Weighted clusters for the spin-1/2 ring-exchange model on the stacked honeycomb lattice, J = (0.5, 1), K = 0.3

Spins 1/2 sit on the infinite stacked honeycomb lattice (identical layers directly above each other). Its 3D cell has two sites (A1, A2), and A2(−1,0,0) is A2 shifted by (−1,0,0) cells. Each cell's five bonds form two symmetry classes:
class 1, J₁ = 0.5: A1–A2, A1–A2(−1,0,0), A1–A2(0,−1,0) (in a layer, making sheets)
class 2, J₂ = 1: A1–A1(0,0,1), A2–A2(0,0,1) (between layers, making chains)
H = Σ J Sᵢ·Sⱼ + K Σ R counts each bond once, with K = 0.3 and ħ = 1. Each cell has a term R on the rings A1–A1(0,0,1)–A2(−1,0,1)–A2(−1,0,0), A1–A1(0,0,1)–A2(0,−1,1)–A2(0,−1,0) and A1–A1(0,0,1)–A2(0,0,1)–A2. It is the cyclic permutation of the four spins plus its inverse. Bound the ground-state energy per site, e.

Bounds are rounded outwards (lower ones down, upper ones up). Unless stated otherwise, gaps and percentages come from the printed numbers.

Let c₁, c₂ be the means of ⟨S·S⟩ over each class and r that of ⟨R⟩ over the rings. Then e = 0.75 c₁ + c₂ + 0.45 r. One bond has S·S = −3/4, 1/4 at total spin 0, 1, with levels −0.375, 0.125 in class 1; −0.75, 0.25 in class 2. R lies between −2 and 2. Term by term, e ≥ −(3/2) × 0.375 − 0.75 − (3/2) × 0.6 = −2.2125.

Any state bounds e from above. These repeat a unit along the given cell vectors, perhaps with commuting or disjoint gates on top, so that interval arithmetic can evaluate them on the infinite lattice.
optimized unit | repeated by | e ≤
four unentangled spins | (1,0,0) (0,1,0) (0,0,2) | −0.4375 + 10⁻⁶
one 16-site cluster | (1,0,2) (1,0,−2) (1,−2,0) | −0.5907
one 16-site cluster joined by two 4-site, two 3-site and one 2-site gate | (1,0,2) (1,0,−2) (1,−2,0) | −0.6354

For Anderson's cluster bound, spread one cell's total couplings, 1.5 for c₁, 2 for c₂ and 0.9 for r, over the matching terms in a cluster, to make an operator W. Averaged over its symmetry copies, ⟨W⟩ = 2e in the ground state, so e ≥ λ/2 for its lowest eigenvalue λ. The weights can be tuned, and other terms added with weights that cancel over equivalent places, since neither changes that average. These are six of 37 clusters tried with tuned weights, each the best trade-off of bound and simplicity in its size range, except IV, picked as a weaker contrast:
I, a class-2 bond with four of its eight neighbours: A1, A1(0,0,1), A2(−1,0,0), A2(0,−1,0), A2(−1,0,1), A2(0,−1,1)
II, a class-2 bond with six of its eight neighbours: A1, A1(0,0,1), A2, A2(−1,0,0), A2(0,−1,0), A2(0,0,1), A2(−1,0,1), A2(0,−1,1)
III, A1 with its five neighbours and four further sites: A1, A2, A2(−1,0,0), A2(0,−1,0), A1(0,0,1), A1(0,0,−1), A2(−1,0,1), A2(−1,0,−1), A2(0,−1,1), A2(0,−1,−1)
IV, a class-2 bond with its eight neighbours: A1, A1(0,0,1), A1(0,0,−1), A1(0,0,2), A2, A2(−1,0,0), A2(0,−1,0), A2(0,0,1), A2(−1,0,1), A2(0,−1,1)
V, a class-2 bond with its eight neighbours and three further sites: A1, A1(0,0,1), A2, A2(0,0,1), A2(−1,0,0), A2(0,−1,0), A2(−1,0,1), A2(0,−1,1), A1(0,0,−1), A1(0,0,2), A2(0,0,−1), A2(−1,0,−1), A2(0,−1,−1)
VI, a class-2 bond with its eight neighbours and six further sites: A1, A1(0,0,1), A1(0,0,−1), A1(0,0,2), A2, A2(−1,0,0), A2(0,−1,0), A2(0,0,1), A2(−1,0,1), A2(0,−1,1), A2(0,0,−1), A2(−1,0,−1), A2(0,−1,−1), A2(0,0,2), A2(−1,0,2), A2(0,−1,2)

The table has certified lower bounds on e, with the number of free weights in brackets. The gap is from a row's best bound to the best trial state's energy, relative to 0.7479, that state's depth below the infinite-temperature energy 0.1125.
cluster | sites | bonds by class | equal weights | tuned weights | added pair terms | added four-site terms | gap | seconds
I | 6 | 4+3 | −1.1657 | −1.1633 (1) | none free | none free | 71% | 0.1
II | 8 | 6+4 | −1.1541 | −1.0949 (1) | none free | none free | 61% | 0.3
III | 10 | 7+6 | −1.0006 | −0.9101 (3) | −0.9030 (9) | −0.8500 (67) | 29% | 1
IV | 10 | 6+6 | −1.1295 | −0.9931 (2) | −0.9928 (3) | −0.9895 (7) | 47% | 0.4
V | 13 | 9+9 | −0.9377 | −0.8188 (7) | −0.8139 (18) | not run | 24% | 3
VI | 16 | 12+12 | −0.9142 | −0.7946 (5) | −0.7874 (12) | not run | 20% | 32
On VI, tuned weights close 43% of the gap from −0.9142 and added pair terms 2.6%.

Number the sites of VI from 1 to 16. Each row's terms share its weight evenly.
for | terms | equal weight | mean in a ground state of that W | tuned weight
c₁ | 1–5, 1–6, 1–7, 2–8, 2–9, 2–10 | 0.75 | −0.051 | 1.27
c₁ | 3–11, 3–12, 3–13, 4–14, 4–15, 4–16 | 0.75 | −0.176 | 0.23
c₂ | 1–2 | 1/6 | −0.321 | 0.65
c₂ | 1–3, 2–4 | 1/3 | 0.022 | 0.7
c₂ | 5–8, 6–9, 7–10 | 0.5 | −0.082 | 0.3
c₂ | 5–11, 6–12, 7–13, 8–14, 9–15, 10–16 | 1 | −0.575 | 0.35
r | 1–2–8–5, 1–2–9–6, 1–2–10–7 | 0.3 | −0.812 | 0.47
r | 2–4–14–8, 2–4–15–9, 2–4–16–10, 3–1–5–11, 3–1–6–12, 3–1–7–13 | 0.6 | −1.254 | 0.43
Equal weights let c₂ be −0.575 on 5–11 but 0.022 on the equivalent 1–3. Tuning gives these two terms the weights 0.058 and 0.35, and both means become −0.235 in a mixture of the tuned W's lowest states. For total Sᶻ = 0, 1, 2, 3, 4, W's lowest levels are −1.5891, −1.5723, −1.5582, −1.5373, −1.4680, and no other sector goes below the least of them. With these rounded weights, interval Cholesky factorization proves W ≥ −1.5891, so e ≥ −0.7946.

That optimum still tells apart operators that the lattice makes equivalent. Added terms equalize the sets (a), (b) and (c) in turn, each the best of up to four tried, using three of the seven further free weights.
set | added terms | mean just before its turn | weight
(a) | S·S on 1–14, 1–15, 1–16, 2–11, 2–12, 2–13 | −0.018 | 0.2
(a) | S·S on 3–8, 3–9, 3–10, 4–5, 4–6, 4–7 | −0.080 | −0.2
(b) | S·S on 5–9, 5–10, 6–8, 6–10, 7–8, 7–9 | −0.031 | 0.15
(b) | S·S on 5–12, 5–13, 6–11, 6–13, 7–11, 7–12, 8–15, 8–16, 9–14, 9–16, 10–14, 10–15 | −0.088 | −0.15
(c) | S·S on 5–6, 5–7, 6–7, 8–9, 8–10, 9–10 | 0.009 | −0.07
(c) | S·S on 11–12, 11–13, 12–13, 14–15, 14–16, 15–16 | 0.073 | 0.07
The eight earlier weights are now 1.17, 0.33, 0.64, 0.72, 0.29, 0.35, 0.44, 0.46. With this rounding, W ≥ −1.5771, so e ≥ −0.7886, a gain of 0.006. With unrounded weights, the three steps bring 48%, 35% and 17% of the gain. The table's −0.7874 comes from a separate certificate, with all twelve free weights tuned to seven decimals.

The best lower bound is the table's entry for VI with added pair terms, whose certificate isn't printed. So −0.7874 ≤ e ≤ −0.6354, which is 0.1979 to 0.3499 below the unentangled state's −0.4375. Diagonalizing 20 sites with periods (2,−1,−2) (1,0,2) (1,−2,0) gives an uncertified −0.7154.
uncertified mean | optimum of cluster VI | best trial state | difference × coefficient in e
c₁ | −0.1415 | −0.0316 | 0.0824
c₂ | −0.2334 | −0.3386 | −0.1052
r | −0.9951 | −0.6071 | 0.1746
The last column adds up to 0.1518, which differs from cluster VI's gap of 0.1520 owing to rounding.

Retuning cluster V, without added terms, at other values of K gives these bounds, beside its uncertified means:
K | e ≥ | c₁ | c₂ | r
−0.3 | −0.8774 | −0.21 | −0.38 | 0.77
−0.1 | −0.6820 | −0.26 | −0.41 | 0.51
0.1 | −0.6027 | −0.26 | −0.38 | −0.17
0.5 | −1.1639 | −0.13 | −0.19 | −1.17
0.7 | −1.5162 | −0.12 | −0.19 | −1.18
1.1 | −2.2286 | −0.11 | −0.17 | −1.19
Used as a trial state at another K, the original ground state has energy e + (1.5 r)(K − 0.3), which can't be below that row's bound. Since e ≤ −0.6354, K = 1.1 gives r ≥ (−2.2286 + 0.6354)/1.2 ≥ −1.328 and K = 0.1 gives r ≤ (−0.6027 + 0.6354)/(−0.3) ≤ −0.109.